Bound states of a network with 13 attractive vertices and one lead

The wires are AB, AC, AN, BI, CD, CF, DE, DN, EG, FH, GJ, GL, HI, JK, JM, KL, LN of length 1. A half-infinite lead starts at J. A continuous ψ has the energy ∫ψ′² + Σαψ(vertex)², with α = −2 at A, B, C, E, F, G, H, I, J, K, L, M and N; α = 0 at D. Count the levels λ = −κ² below the continuum, and bound them.

Bounds on λ and κ are rounded outwards (lower ones down, upper ones up), and for the supersolution κ coth κℓ is rounded down and κ/sinh κℓ up. Percentages and factors come from the printed bounds, and are rounded up.

For given vertex values, named after the vertices, the least energy is approached with ψ linear on the wires and nearly constant on the leads:

A² + C² + 3D² + G² + J² + L² − M² + N² − 2AB − 2AC − 2AN − 2BI − 2CD − 2CF − 2DE − 2DN − 2EG − 2FH − 2GJ − 2GL − 2HI − 2JK − 2JM − 2KL − 2LN
= −(M + J)² + 2(J − G/2 − K/2)² − (1/2)(K + G + 2L)² + (G − E)² − (E + D)² + 3(L − N/3)² + 4(D − C/4 − N/4)² + (5/12)(N − 12A/5 − 3C/5)² − (7/5)(A + 5B/7 + 8C/7)² + (5/7)(B + 8C/5 − 7I/5)² + (3/5)(C − 5F/3 + 8I/3)² − (5/3)(F + 3H/5 − 8I/5)² + (3/5)(H − 13I/3)² − (38/3)I².

With six negative squares, there are exactly six negative levels.

Cutting every wire at its midpoint lowers all levels, and forcing ψ = 0 at a vertex's neighbours raises the lowest. Either way, each attractive vertex is left at the centre of a star, whose κ solves one equation.

vertex | cut star | pinned star
A, C, G, L, N | κ[3 tanh(κ/2)] = 2, κ ≤ 1.223 | unbound: Σ1/ℓ = 3 ≥ 2
B, E, F, H, I, K | κ[2 tanh(κ/2)] = 2, κ ≤ 1.544 | unbound: Σ1/ℓ = 2 ≥ 2
J | κ[1 + 3 tanh(κ/2)] = 2, κ ≤ 0.889 | unbound: Σ1/ℓ = 3 ≥ 2
M | κ[tanh(κ/2)] = 2, κ ≤ 2.4 | κ[coth(κ)] = 2, κ ≥ 1.91

So −5.76 ≤ λ₁ ≤ −3.64.

For given vertex values, the least energy plus κ²∫ψ² is a quadratic form. Its matrix Q has the diagonal α + κ×(leads) + Σκ coth κℓ and the off-diagonals −κ/sinh κℓ. At κ = 1.98, (κ coth κℓ, κ/sinh κℓ) is (2.056, 0.558) for ℓ = 1. Rounded down and applied to (1, 1, 1, 1, 1, 1, 1, 1, 1, 2, 1, 1, 20, 1), Q gives

A: 4.168×1 − 0.558×(1 + 1 + 1) = 2.494
B: 2.112×1 − 0.558×(1 + 1) = 0.996
C: 4.168×1 − 0.558×(1 + 1 + 1) = 2.494
D: 6.168×1 − 0.558×(1 + 1 + 1) = 4.494
E: 2.112×1 − 0.558×(1 + 1) = 0.996
F: 2.112×1 − 0.558×(1 + 1) = 0.996
G: 4.168×1 − 0.558×(1 + 2 + 1) = 1.936
H: 2.112×1 − 0.558×(1 + 1) = 0.996
I: 2.112×1 − 0.558×(1 + 1) = 0.996
J: 6.148×2 − 0.558×(1 + 1 + 20) = 0.02
K: 2.112×1 − 0.558×(2 + 1) = 0.438
L: 4.168×1 − 0.558×(1 + 1 + 1) = 2.494
M: 0.056×20 − 0.558×2 = 0.004
N: 4.168×1 − 0.558×(1 + 1 + 1) = 2.494

Such a positive vector with no negative row (a supersolution) makes Q positive semidefinite, so λ₁ ≥ −3.9204. In general Q has one negative pivot for each level below −κ². Take the pivots from A to N.

At κ = 1.976 they are 4.16, 2.03, 4.08, 6.08, 2.06, 2.03, 4.01, 1.95, 1.79, 6.06, 2.06, 3.93, 0.00053, 3.93, and at 1.975 the negative one is M's −0.00045, so −3.9046 ≤ λ₁ ≤ −3.9006.
At κ = 1.455 they are 2.87, 1.07, 2.66, 4.67, 1.13, 1.04, 2.41, 0.750, 0.020, 4.11, 1.12, 2.13, −0.524, 0.145, and at 1.454 the negative ones are M's −0.53 and N's −0.91, so −2.1171 ≤ λ₂ ≤ −2.1141.
At κ = 1.178 they are 2.27, 0.567, 1.85, 3.93, 0.686, 0.465, 1.32, −0.548, 1.91, 2.97, 0.633, 0.346, −1.44, 0.0094, and at 1.177 the negative ones are H's −0.56, M's −1.5 and N's −0.029, so −1.3877 ≤ λ₃ ≤ −1.3853.
At κ = 1.07 they are 2.07, 0.376, 1.43, 3.58, 0.518, 0.138, 0.493, −6.69, 0.043, 1.54, 0.261, −12.2, −0.695, 0.299, and at 1.069 the negative ones are H's −7.1, L's −37, M's −0.71 and N's −0.079, so −1.1449 ≤ λ₄ ≤ −1.1427.
At κ = 0.885 they are 1.75, 0.053, −2.45, 4.06, 0.306, 0.773, −0.840, −0.446, 9.33, 3.15, 0.251, 0.032, −11.5, 0.046, and at 0.884 the negative ones are C's −2.6, G's −0.86, H's −0.47, L's −0.0074 and N's −0.049, so −0.7833 ≤ λ₅ ≤ −0.7814.
At κ = 0.808 they are 1.63, −0.080, 4.23, 3.44, 0.182, 0.202, −3.11, −3.19, 1.39, 2.53, 0.098, −5.97, −0.841, 0.015, and at 0.807 the negative ones are B's −0.081, G's −3.2, H's −3.3, L's −6.2, M's −0.84 and N's −0.0063, so −0.6529 ≤ λ₆ ≤ −0.6512.

Against those upper bounds, κ² of the deepest cut stars overstates the binding energies by at most 48%, 13%, 73%, a factor of 2.1, a factor of 3.1 and a factor of 3.7, and the supersolution, with κ set just above the numerical ground state's, overstates the first by at most 0.51%.

With R the inverse of the zero-energy form's matrix, changing one α by −1/Rᵥᵥ makes that form singular, and a level passes through zero.

vertex | α | Rᵥᵥ | the count becomes
A | −2 | −3/38 | 5 for α ≥ 32/3
B | −2 | 7/38 | 7 for α < −52/7 ≈ −7.43
C | −2 | 7/38 | 7 for α < −52/7 ≈ −7.43
D | 0 | 9/38 | 7 for α < −38/9 ≈ −4.22
E | −2 | −29/38 | 5 for α ≥ −20/29 ≈ −0.690
F | −2 | −3/38 | 5 for α ≥ 32/3
G | −2 | 9/38 | 7 for α < −56/9 ≈ −6.22
H | −2 | 7/38 | 7 for α < −52/7 ≈ −7.43
I | −2 | −3/38 | 5 for α ≥ 32/3
J | −2 | 17/38 | 7 for α < −72/17 ≈ −4.24
K | −2 | −3/38 | 5 for α ≥ 32/3
L | −2 | 17/38 | 7 for α < −72/17 ≈ −4.24
M | −2 | −21/38 | 5 for α ≥ −4/21 ≈ −0.190
N | −2 | 39/38 | 7 for α < −116/39 ≈ −2.97